Three proposed lower bounds for three attracting masses, 5, 5 and 7

In the 3D continuum (ħ = 1), three particles with masses 5, 5 and 7 have
H = p₁²/10 + p₂²/10 + p₃²/14 − 1/r₁₂ − 3/r₁₃ − 2/r₂₃.
E is the bottom of the spectrum at zero total momentum, with no exchange symmetry imposed.
Test these claims.
(a) Replace each −g/r by its tangent in r², −3g/(2d) + gr²/(2d³), with g/d³ = 3mᵢmⱼ. All six modes then have frequency √51, so E ≥ 3√51 − 1.5·(75^(1/3) + 945^(1/3) + 420^(1/3)).
(b) With reduced masses 5/2, 35/12 and 35/12, no pair can lie below its own ground state, so E ≥ −5/4 − 105/8 − 35/6.
(c) Pair 13 has at least −105/8, and particle 2, with reduced mass 60/17, is bound best when the pair is one point, so E ≥ −105/8 − (60/17)·3²/2.

Final and intermediate bounds are rounded outwards (lower ones down, upper ones up) unless marked otherwise, with their coefficients rounded in the safe direction. Gaps come from the printed bounds.

1. A trial state. Any state's mean energy bounds E from above. Put r₁₂ = x + y, r₁₃ = x + z, r₂₃ = y + z, with volume r₁₂r₁₃r₂₃ dx dy dz. For the weight exp(−αx − βy − γz), let Π = αβγ. In units of 1/Π³, the overlap (the integral of 1) is 2(α + β + γ)(αβ + αγ + βγ) − 4Π, and the integral of 1/r₁₂ is 2α²β² + (α + β + γ)Π. By parts, ψ = e^(−F) has ⟨p²⟩ = ⟨∇²F⟩/2. Take ψ = exp(−r₁₂/2 − 3r₁₃/2 − r₂₃).
ψ² has (α, β, γ) = (4, 3, 5), Π = 60 and overlap 2·12·47 − 4·60 = 888. 1/r₁₂ gives 2·12² + 720 = 1008, 1/r₁₃ gives 2·20² + 720 = 1520 and 1/r₂₃ gives 2·15² + 720 = 1170.
Then p₁² gives (1/2)·1008 + (3/2)·1520 = 2784, p₂² gives (1/2)·1008 + 1170 = 1674 and p₃² gives (3/2)·1520 + 1170 = 3450. The kinetic energy is 0.1·2784 + 0.1·1674 + (1/14)·3450 = 24228/35 and the net attraction is 1008 + 3·1520 + 2·1170 = 7908.
Multiplying the exponents by λ gives ⟨H⟩ ≤ 0.77954λ² − 8.9054λ. At λ ≈ 5.712, E ≤ −8.9054²/(4·0.77954) ≤ −25.43.

2. A bound that holds. Each of these momenta is conjugate to its pair's separation, and is squared using p₁ + p₂ + p₃ = 0:
k₁₂ = p₁/3 − 2p₂/3, k₁₂² = p₁²/3 + 2p₂²/3 − 2p₃²/9
k₁₃ = 2p₁/3 − p₃/3, k₁₃² = 2p₁²/3 − 2p₂²/9 + p₃²/3
k₂₃ = 0.7p₂ − 0.3p₃, k₂₃² = −0.21p₁² + 0.7p₂² + 0.3p₃²
The kinetic energy is at least 0.0725k₁₂² + 0.152k₁₃² + 0.122k₂₃², term by term:
p₁²: (1/3)·0.0725 + (2/3)·0.152 − 0.21·0.122 ≤ 0.1
p₂²: (2/3)·0.0725 − (2/9)·0.152 + 0.7·0.122 ≤ 0.1
p₃²: −(2/9)·0.0725 + (1/3)·0.152 + 0.3·0.122 ≤ 1/14
As ak² − g/r ≥ −g²/(4a), E ≥ −(1/0.0725 + 9/0.152 + 4/0.122)/4 ≥ −26.45.

3. The claims.
(a) comes to −10.86 (rounded down), and is false: the trial state lies at least 14.57 below it. −1/r is concave in r², so its tangents lie above it, and the number is an upper bound.
(b) comes to −20.21 (rounded down), and is false: the trial state lies at least 5.22 below it. At zero total momentum the pairs' kinetic energies add up to the total only with the weights (mᵢ + mⱼ)/17, which are 10/17, 12/17 and 12/17.
(c) comes to −29.01 (rounded down), and is sound. In Jacobi coordinates the kinetic energy has no cross term, and at fixed r₁₃ the outer part can be shared as 1 : 2 between two atoms.

Result: −26.45 ≤ E ≤ −25.43. Relative to the trial state's total binding, 25.43, the gaps are 4.0% (shared kinetic energy) and 14.1% (claim (c)).